Can H₇⁶⁺ as a piece of the body-centred cubic lattice hold together at any size?

Nuclei 1–7, each of charge 1, are fixed at (0,2,0), (1,1,1), (2,0,0), (2,2,0), (2,4,0), (3,3,1) and (4,2,0), in units of a/√3. An electron in ℝ³, at distances r₁, …, r₇ from them, has H = −½Δ − 1/r₁ − … − 1/r₇ in atomic units. Does its ground energy E(a), plus the nuclear repulsion, ever fall below hydrogen's −0.5? If the charges are multiplied by t, below which t* does some size fall under the scaled atom's −0.5t²?

Bounds are rounded outwards (lower ones down, upper ones up), with coefficients of −1/a² rounded up and sizes after "up to" rounded down. The gap comes from the printed bounds.

The point group C₂v makes the sites within {1,3,5,7} and {2,6} equivalent. The repulsion is u/a with u = 6/1 + 4/1.15 + 5/1.63 + 4/1.91 + 2/2.31, which with exact distances is between 15.4 and 15.5. So H₇⁶⁺ can be bound only where B = a(−0.5 − E) exceeds u.

Large a. For any vector field F, ‖∇ψ + Fψ‖² ≥ 0 shows that E is above the least value of W = potential + ½div F − ½F². Take F radial, of size Z(1 − r²/(0.5a)²), within 0.5a of each nucleus Z, and zero elsewhere. There the other charges Z′, at distances xa, attract by at most Φ/a + Gr/a², with Φ = Σ Z′/x and G = Σ Z′/(x(x − 0.5)). So W ≥ −Z²/2 − Φ/a − Gr/a² + (Z²r²/2 − 2Zr)/(0.5a)². Minimizing over r leaves −Z²/2 − Φ/a − (2 + 0.25G/Z)²/(0.5a²). Outside, W is harmonic, and it jumps up on leaving a sphere, so it is no lower. With exact distances and Φ and G rounded up, E is above the least of these:
site 1: Φ = 1/1 + 1/1.15 + 2/1.63 + 1/1.91 + 1/2.31 ≈ 4.05 and G = 1/(1×0.5) + 1/(1.15×0.655) + 2/(1.63×1.13) + 1/(1.91×1.41) + 1/(2.31×1.81) ≈ 5.02, giving −0.5 − 4.05/a − 21.2/a²;
site 2: Φ = 3/1 + 1/1.63 + 2/1.91 ≈ 4.66 and G = 3/(1×0.5) + 1/(1.63×1.13) + 2/(1.91×1.41) ≈ 7.28, giving −0.5 − 4.66/a − 29.2/a²;
site 4: Φ = 2/1 + 4/1.15 ≈ 5.47 and G = 2/(1×0.5) + 4/(1.15×0.655) ≈ 9.3, giving −0.5 − 5.47/a − 37.5/a².

Small a. E rises with a (Lieb–Simon) from the united atom's −24.5, so B ≤ u up to a = 15.4/24 ≥ 0.64. Birman–Schwinger floors carry that on. They keep 2 shells of Sturmians a site, and overstate the attraction by giving all later shells the next one's strength, 1/3:
E(0.64) ≥ −7.97 covers a ≤ 15.4/7.47, so up to 2.
E(2) ≥ −4.62 covers a ≤ 15.4/4.12, so up to 3.7.
E(3.7) ≥ −4.51 covers a ≤ 15.4/4.01, so up to 3.8.
From 3.8 on, the large-a formula gives B ≤ 15.34 ≤ 15.4. So no size of this H₇⁶⁺ is bound. With 1 shell the steps only get to 2. It takes 3 steps with 2 shells (40 ms) and 2 steps with 3 shells (30 ms).

Charges times t, at size a/t, have t² times the energy and t³ times the repulsion, so t* = sup B/u. (Below it the cluster beats one atom and bare nuclei, though it may still break up in other ways.) The floors below use 11 shells, or where starred Neumann bracketing with a sphere around each nucleus. Between rows E rises, and a²E lies above its chord, being a minimum of functions linear in a. That gives a ceiling on B throughout the stretch from the row before. The last column, from Gaussians, is uncertified.
a | E ≥ | B ≤ | B ≤, throughout | B ≈
0.5 | −9.142 | 4.33 | 4.58 | 4.32
1 | −5.630 | 5.13 | 5.13 | 5.13
1.5 | −4.124 | 5.44 | 5.44 | 5.43
2 | −3.282 | 5.57 | 5.57 | 5.56
2.5 | −2.744 | 5.61 | 5.62 | 5.60
3 | −2.372 | 5.62 | 5.63 | 5.60
4 | −1.899 | 5.60 | 5.65 | 5.55
5 | −1.621 | 5.61 | 5.63 | 5.51
6 | −1.446 | 5.68 | 5.68 | 5.49
8 | −1.254 | 6.04 | 6.04 | 5.47
10 | −1.168 | 6.68 | 6.68 | 5.47
12 | −1.136 | 7.64 | 7.64 | 5.47
15 | −1.013* | 7.70 | 7.76 | 5.46
20 | −0.8615* | 7.23 | 7.71 | 5.46
Beyond 20, the large-a formula gives B ≤ 7.35. At a = 2.5 a Sturmian trial function has E ≤ −2.733, so B reaches 5.58. The ceiling 7.76 comes from 12 ≤ a ≤ 15, where B is really about 5.46, so most of the slack there is in the floors. So 5.58/15.5 ≤ t* ≤ 7.76/15.4, or t* is in [0.360, 0.504], a gap of 40% of the lower end.